Seven protons and eight neutrons in the 0g9/2 shell with an attraction in J = 3 pairs alone: bounds on the lowest I = 15/2, T = 1/2 level

Seven protons and eight neutrons occupy one j = 9/2 orbit, a finite basis of 20 states. In MeV,
H = −n₃,
where n_J counts the pairs of angular momentum J = 0, …, 9 (isospin 1 for even J, 0 for odd). The lowest level thus has as many J = 3 pairs as its quantum numbers permit. Bound E, the lowest of the 19 levels with total spin I = 15/2 and isospin T = 1/2.

After allowing for any numerical error, bounds are rounded outwards (lower ones down, upper ones up). Gaps and percentages come from the printed numbers.

⟨H⟩ depends only on the mean n_J ≥ 0, so minimizing it under any conditions that every state obeys bounds E from below. There are 15·14/2 = 105 pairs, so E ≥ 105·(−1) = −105. Written as a sum over pairs, T² fixes Y = n₀ + n₂ + n₄ + n₆ + n₈ at T(T + 1)/2 + 3·15·13/8 = 147/2. Likewise I² fixes X = 2 n₁ + 6 n₂ + 12 n₃ + 20 n₄ + 30 n₅ + 42 n₆ + 56 n₇ + 72 n₈ + 90 n₉ at I(I + 1) + 15·13·j(j + 1) = 255/4 + 19305/4 = 4890. These sum rules give −31.50, at n₃ = 63/2, n₆ = 26 and n₈ = 95/2.

The square of the rank-k multipole operator (k = 2, …, 9) can't be negative. Recoupled into pairs, it is G_k = 15 + 2 Σ R_k(J) n_J ≥ 0, with R_k(J) = −10(−1)^J{9/2 9/2 J; 9/2 9/2 k} (a 6j symbol). The isovector one (k ≥ 1) is G′_k = 45 + 2 (Σ_(J even) − 3 Σ_(J odd)) R_k(J) n_J ≥ 0. The five holes form pairs too. In a channel of w = 2J + 1 (singlet) or 3(2J + 1) (triplet) states, reordering the operators counts h_J = n_J + w(1 − 2·15/20) ≥ 0 of them, so n₀ ≥ 3/2, n₁ ≥ 3/2, n₂ ≥ 15/2, n₃ ≥ 7/2, n₄ ≥ 27/2, n₅ ≥ 11/2, n₆ ≥ 39/2, n₇ ≥ 15/2, n₈ ≥ 51/2 and n₉ ≥ 19/2. The SO(5) quasi-spin Casimir gives n₀ = [(15 − v)(11 − v)/4 + t(t + 1) − 3/4]/10 at seniority v and reduced isospin t. State counting allows (v, t) = (3, 3/2), (3, 1/2) and (5, 1/2), with n₀ = 27/10, 12/5 and 3/2, so n₀ ≤ 27/10.

Of these 28 inequalities the minimum violates 17. Each step imposes the violated one that raises the bound most. Only the closest runners-up are named, and bounds come from the unrounded minima.
1. G′₅ = 45 − (858 n₀ − 1014 n₁ − 247 n₂ + 1161 n₃ − 17 n₄ − 1017 n₅ + 104 n₆ + 1128 n₇ + 204 n₈ + 108 n₉)/429 is −69.1 there. Imposing G′₅ ≥ 0 gives E ≥ −19.80, at n₂ ≈ 15.01, n₃ ≈ 19.80, n₅ ≈ 11.70 and n₈ ≈ 58.49. In its place, n₉ ≥ 19/2 would give −22.00, n₇ ≥ 15/2 would give −24.00 and G′₉ (which was −11) would give −25.07.
2. Imposing n₇ ≥ 15/2 gives E ≥ −13.39, at n₂ ≈ 19.71, n₃ ≈ 13.38, n₅ ≈ 10.62, n₇ = 15/2 and n₈ ≈ 53.79. In its place, n₉ ≥ 19/2 would give −16.85, G₄ (which was −52) would give −17.42 and G₃ (which was −39) would give −18.41.
3. Imposing n₉ ≥ 19/2 gives E ≥ −10.44, at n₂ ≈ 29.15, n₃ ≈ 10.43, n₅ ≈ 4.07, n₇ = 15/2, n₈ ≈ 44.35 and n₉ = 19/2. In its place, G₃ (which was −43) would give −11.82.
4. G₃ = 15 − (6006 n₀ + 4550 n₁ + 2093 n₂ − 555 n₃ − 2429 n₄ − 2709 n₅ − 1120 n₆ + 1568 n₇ + 2940 n₈ − 1764 n₉)/3003 is −41.5 there. Imposing G₃ ≥ 0 gives E ≥ −8.93, at n₂ ≈ 9.29, n₃ ≈ 8.93, n₄ ≈ 25.73, n₅ ≈ 5.57, n₇ = 15/2, n₈ ≈ 38.48 and n₉ = 19/2. In its place, n₅ ≥ 11/2 would give −9.00.
5. Imposing n₀ ≥ 3/2 gives E ≥ −8.14, at n₀ = 3/2, n₂ ≈ 7.19, n₃ ≈ 8.13, n₄ ≈ 26.60, n₅ ≈ 6.37, n₇ = 15/2, n₈ ≈ 38.21 and n₉ = 19/2. In its place, n₁ ≥ 3/2 would give −8.67.
6. Imposing n₁ ≥ 3/2 gives E ≥ −7.88, at n₀ = 3/2, n₁ = 3/2, n₂ ≈ 4.82, n₃ ≈ 7.87, n₄ ≈ 28.89, n₅ ≈ 5.13, n₇ = 15/2, n₈ ≈ 38.29 and n₉ = 19/2. In its place, G′₃ (which was −5.6) would give −8.03.
7. Imposing n₅ ≥ 11/2 gives E ≥ −7.50, at n₀ = 3/2, n₁ = 3/2, n₂ ≈ 5.07, n₃ = 15/2, n₄ ≈ 28.71, n₅ = 11/2, n₇ = 15/2, n₈ ≈ 38.23 and n₉ = 19/2. In its place, n₂ ≥ 15/2 would give no gain.
8. Imposing n₂ ≥ 15/2 gains nothing, but moves the minimum to n₀ = 3/2, n₁ = 3/2, n₂ = 15/2, n₃ = 15/2, n₄ ≈ 16.91, n₅ = 11/2, n₆ ≈ 15.09, n₇ = 15/2, n₈ ≈ 32.50 and n₉ = 19/2.
9. Imposing n₆ ≥ 39/2 gains nothing, but moves the minimum to n₀ = 3/2, n₁ = 3/2, n₂ = 15/2, n₃ = 15/2, n₄ = 747/52, n₅ = 11/2, n₆ = 39/2, n₇ = 15/2, n₈ ≈ 30.63 and n₉ = 19/2.
10. G₄ = 15 + (2574 n₀ + 1534 n₁ + 39 n₂ − 1041 n₃ − 1051 n₄ − 51 n₅ + 984 n₆ + 664 n₇ − 1116 n₈ + 324 n₉)/1287 is −3.39 there. Imposing G₄ ≥ 0 gains nothing, but moves the minimum to n₀ = 3/2, n₁ = 3/2, n₂ ≈ 8.47, n₃ = 15/2, n₄ ≈ 12.20, n₅ = 11/2, n₆ ≈ 21.11, n₇ = 15/2, n₈ ≈ 30.21 and n₉ = 19/2.
11. Imposing n₄ ≥ 27/2 gives E ≥ −7.32, at n₀ = 3/2, n₁ = 3/2, n₂ = 15/2, n₃ ≈ 7.31, n₄ = 27/2, n₅ = 11/2, n₆ = 752/35, n₇ = 15/2, n₈ ≈ 29.51 and n₉ ≈ 9.69. In its place, G₆ (which was −0.62) would give no gain.
Now all 28 hold, and G′₅, n₉ ≥ 19/2, G₃ and n₆ ≥ 39/2 are no longer tight. The linear program's multipliers give a certificate, in which no term after the first is negative in this sector. Using Σ n_J = 105,
H = −1331/182 + (136/455) h₇ + (18/91) h₀ + (66/91) h₁ + (61/91) h₅ + (33/65) h₂ + (33/175) G₄ + (11/21) h₄ + (36/91) (Y − 147/2) + (2/195) (X − 4890) ≥ −1331/182.
Leaving out one group at a time, the linear program falls to −8.67 without the hole pairs and to −7.50 without the even-rank G_k, and can spare seniority, the G′_k or the odd-rank G_k.

Trial states in this sector bound E from above. One of greatest G₂, with n_J ≈ 1.84, 1.85, 9.15, 4.14, 15.27, 5.95, 20.20, 7.58, 27.03, 11.98, gives E ≤ −4.13. The best I = 15/2, T = 1/2 vector in 169 determinants (50 ms), with n_J ≈ 1.83, 1.60, 7.99, 5.36, 14.13, 6.08, 21.48, 8.10, 28.08, 10.36, gives E ≤ −5.36. The best vector's excess of 1.96 MeV over −7.32 comes from the certificate's terms (multiplier times value in the unrounded state), led by (33/175)·3.55 for G₄ (34%), (61/91)·0.580 for h₅ (20%), (11/21)·0.626 for h₄ (17%), (33/65)·0.493 for h₂ (13%) and (136/455)·0.605 for h₇ (9%).

For O of the form a†a†a† (T1) or a†a†a (T2), the three-body terms of O†O + OO† ≥ 0 cancel, which leaves 49 matrix conditions on the n_J, of size ≤ 10. Step 11 violates 18, above all T2 at rank 5/2 and isospin 1/2. That one implies 96 n₀ − 31 n₁ − 4 n₂ − 48 n₃ + 48 n₄ + 77 n₅ − 34 n₆ + 69 n₇ − 13 n₈ − 28 n₉ ≥ 0, where step 11 has −80, and this cut alone gives −7.21. With all 49, a minimum (uncertified) has n_J ≈ 1.86, 1.62, 7.50, 6.37, 13.50, 6.11, 21.34, 7.65, 29.30, 9.75.
conditions | E ≥ | gap | time
sum rules | −31.50 | 1936% | <1 ms
linear program | −7.32 | 145% | 5 ms
+ T1 | −7.32 | 145% | 40 ms
+ T2 | −6.37 | 75% | 0.1 s
Gaps to the upper bound are shares of the 1.35 MeV of binding below −4.01, the mean energy of all T = 1/2 states. So −6.37 ≤ E ≤ −5.36 MeV, with the lower bound from the T2 row, whose own certificate isn't printed.

For 15 nucleons and I = 15/2, each isospin has its own value of Y, and so its own two lower bounds and upper bound:
T | levels | linear program | + T1, T2 | E ≤
1/2 | 19 | −7.32 | −6.37 | −5.36
3/2 | 12 | −6.00 | −5.79 | −5.04
5/2 | 2 | −3.50 | −3.50 | −3.49
The best trial state has T = 1/2, but these figures don't exclude T = 3/2 as the lowest.